Three particles on a line with contact forces, of masses 2, 2 and 3

In the 1D continuum (ħ = 1), three particles with masses 2, 2 and 3 have
H = p₁²/4 + p₂²/4 + p₃²/6 − 4δ(x₁₂) − 2δ(x₁₃) − δ(x₂₃).
E is the bottom of the spectrum at zero total momentum, with no exchange symmetry imposed. Here xᵢⱼ = xᵢ − xⱼ.

Final and intermediate bounds are rounded outwards (lower ones down, upper ones up). Percentage gaps come from the printed bounds.

1. Pairs. If the momentum k is conjugate to a separation x, the lowest level of ak² − gδ(x) is −g²/(4a). A sum of such terms is at least the sum of their minima, and repulsions can be dropped. If each particle splits its kinetic energy equally among its pairs, they get a = 1/4, 5/24, 5/24, and E ≥ −(16/(1/4) + 4/(5/24) + 1/(5/24))/4 = −22.

2. Better shares. Each of these momenta is conjugate to its pair's separation, and is squared using p₁ + p₂ + p₃ = 0:
k₁₂ = 0.44p₁ − 0.56p₂, k₁₂² = 0.44p₁² + 0.56p₂² − 0.2464p₃²
k₁₃ = 0.3p₁ − 0.7p₃, k₁₃² = 0.3p₁² − 0.21p₂² + 0.7p₃²
k₂₃ = p₂/3 − 2p₃/3, k₂₃² = −2p₁²/9 + p₂²/3 + 2p₃²/3
The kinetic energy is at least 0.46k₁₂² + 0.263k₁₃² + 0.142k₂₃², term by term:
p₁²: 0.44·0.46 + 0.3·0.263 − (2/9)·0.142 ≤ 1/4
p₂²: 0.56·0.46 − 0.21·0.263 + (1/3)·0.142 ≤ 1/4
p₃²: −0.2464·0.46 + 0.7·0.263 + (2/3)·0.142 ≤ 1/6
So E ≥ −(16/0.46 + 4/0.263 + 1/0.142)/4 ≥ −14.26.

3. Local energy. The kinks of ψ = exp(−0.4(10|x₁₂| + 6|x₁₃| + 3|x₂₃|)) cancel every δ. With the particles in a given order, ψ decays along each gap at a rate that sums the coefficients across it. Let Q = Σ (change of rate at a particle)²/(its mass). With rates in units of 0.4, Hψ/ψ = −0.08Q. Up to symmetry the orders are
123: rates 16, 9; Q = 16²/2 + 7²/2 + 9²/3 = 359/2
132: rates 16, 13; Q = 16²/2 + 3²/3 + 13²/2 = 431/2
213: rates 13, 9; Q = 13²/2 + 4²/2 + 9²/3 = 239/2
By Barta's inequality the worst order, 132, gives E ≥ −0.08·(431/2) = −17.24.

4. The same ψ as a trial state. An order's weight is its relative multiplicity (1 unless marked) over the product of its rates:
Σ weights = 1/144 + 1/208 + 1/117 = 19/936 ≤ 0.020300,
Σ weights·Q = (359/2)/144 + (431/2)/208 + (239/2)/117 = 6185/1872 ≥ 3.3039,
so E ≤ −0.08·3.3039/0.020300 ≤ −13.02.

Result: −14.26 ≤ E ≤ −13.02. Relative to the trial state's total binding, 13.02, the gaps are 69.0% (equal shares), 9.5% (tuned shares) and 32.4% (local energy). Orders equivalent to 132 hold 23.7% of ψ², and those equivalent to 213, with the largest weight, hold 42.1%.

The same argument bounds each pair of fragments. Their largest Q add up to one of these values, each shown for one split:
23 and 1: 3²/2 + 3²/3 = 15/2
13 and 2: 6²/2 + 6²/3 = 30
12 and 3: 10²/2 + 10²/2 = 100
So the break-up threshold is at least −0.08·100 = −8, and the cluster is bound by at least 5.02.

Second case. Three particles with masses 2, 3 and 2 have
H = p₁²/4 + p₂²/6 + p₃²/4 − 4δ(x₁₂) − 6δ(x₁₃) − δ(x₂₃).

1. Pairs. If each particle splits its kinetic energy equally among its pairs, they get a = 5/24, 1/4, 5/24, and E ≥ −(16/(5/24) + 36/(1/4) + 1/(5/24))/4 = −56.4.

2. Better shares. Each of these momenta is conjugate to its pair's separation, and is squared using p₁ + p₂ + p₃ = 0:
k₁₂ = p₁/3 − 2p₂/3, k₁₂² = p₁²/3 + 2p₂²/3 − 2p₃²/9
k₁₃ = 3p₁/8 − 5p₃/8, k₁₃² = 3p₁²/8 − 15p₂²/64 + 5p₃²/8
k₂₃ = 0.6p₂ − 0.4p₃, k₂₃² = −0.24p₁² + 0.6p₂² + 0.4p₃²
The kinetic energy is at least 0.317k₁₂² + 0.448k₁₃² + 0.1k₂₃², term by term:
p₁²: (1/3)·0.317 + (3/8)·0.448 − 0.24·0.1 ≤ 1/4
p₂²: (2/3)·0.317 − (15/64)·0.448 + 0.6·0.1 ≤ 1/6
p₃²: −(2/9)·0.317 + (5/8)·0.448 + 0.4·0.1 ≤ 1/4
So E ≥ −(16/0.317 + 36/0.448 + 1/0.1)/4 ≥ −35.21.

3. Local energy. The kinks of ψ = exp(−1.2(4|x₁₂| + 5|x₁₃| + |x₂₃|)) cancel every δ. With rates in units of 1.2, Hψ/ψ = −0.72Q. Up to symmetry the orders are
123: rates 9, 6; Q = 9²/2 + 3²/3 + 6²/2 = 123/2
132: rates 9, 5; Q = 9²/2 + 4²/2 + 5²/3 = 341/6
213: rates 5, 6; Q = 5²/3 + 1²/2 + 6²/2 = 161/6
By Barta's inequality the worst order, 123, gives E ≥ −0.72·(123/2) = −44.28.

4. The same ψ as a trial state.
Σ weights = 1/54 + 1/45 + 1/30 = 2/27 ≤ 0.074075,
Σ weights·Q = (123/2)/54 + (341/6)/45 + (161/6)/30 = 89/27 ≥ 3.2962,
so E ≤ −0.72·3.2962/0.074075 ≤ −32.03.

Result: −35.21 ≤ E ≤ −32.03. Relative to the trial state's total binding, 32.03, the gaps are 76.1% (equal shares), 9.9% (tuned shares) and 38.2% (local energy). Orders equivalent to 123 hold 25.0% of ψ², and those equivalent to 213, with the largest weight, hold 45.0%.

The same argument bounds each pair of fragments. Their largest Q add up to one of these values, each shown for one split:
23 and 1: 1²/3 + 1²/2 = 5/6
13 and 2: 5²/2 + 5²/2 = 25
12 and 3: 4²/2 + 4²/3 = 40/3
So the break-up threshold is at least −0.72·25 = −18, and the cluster is bound by at least 14.03.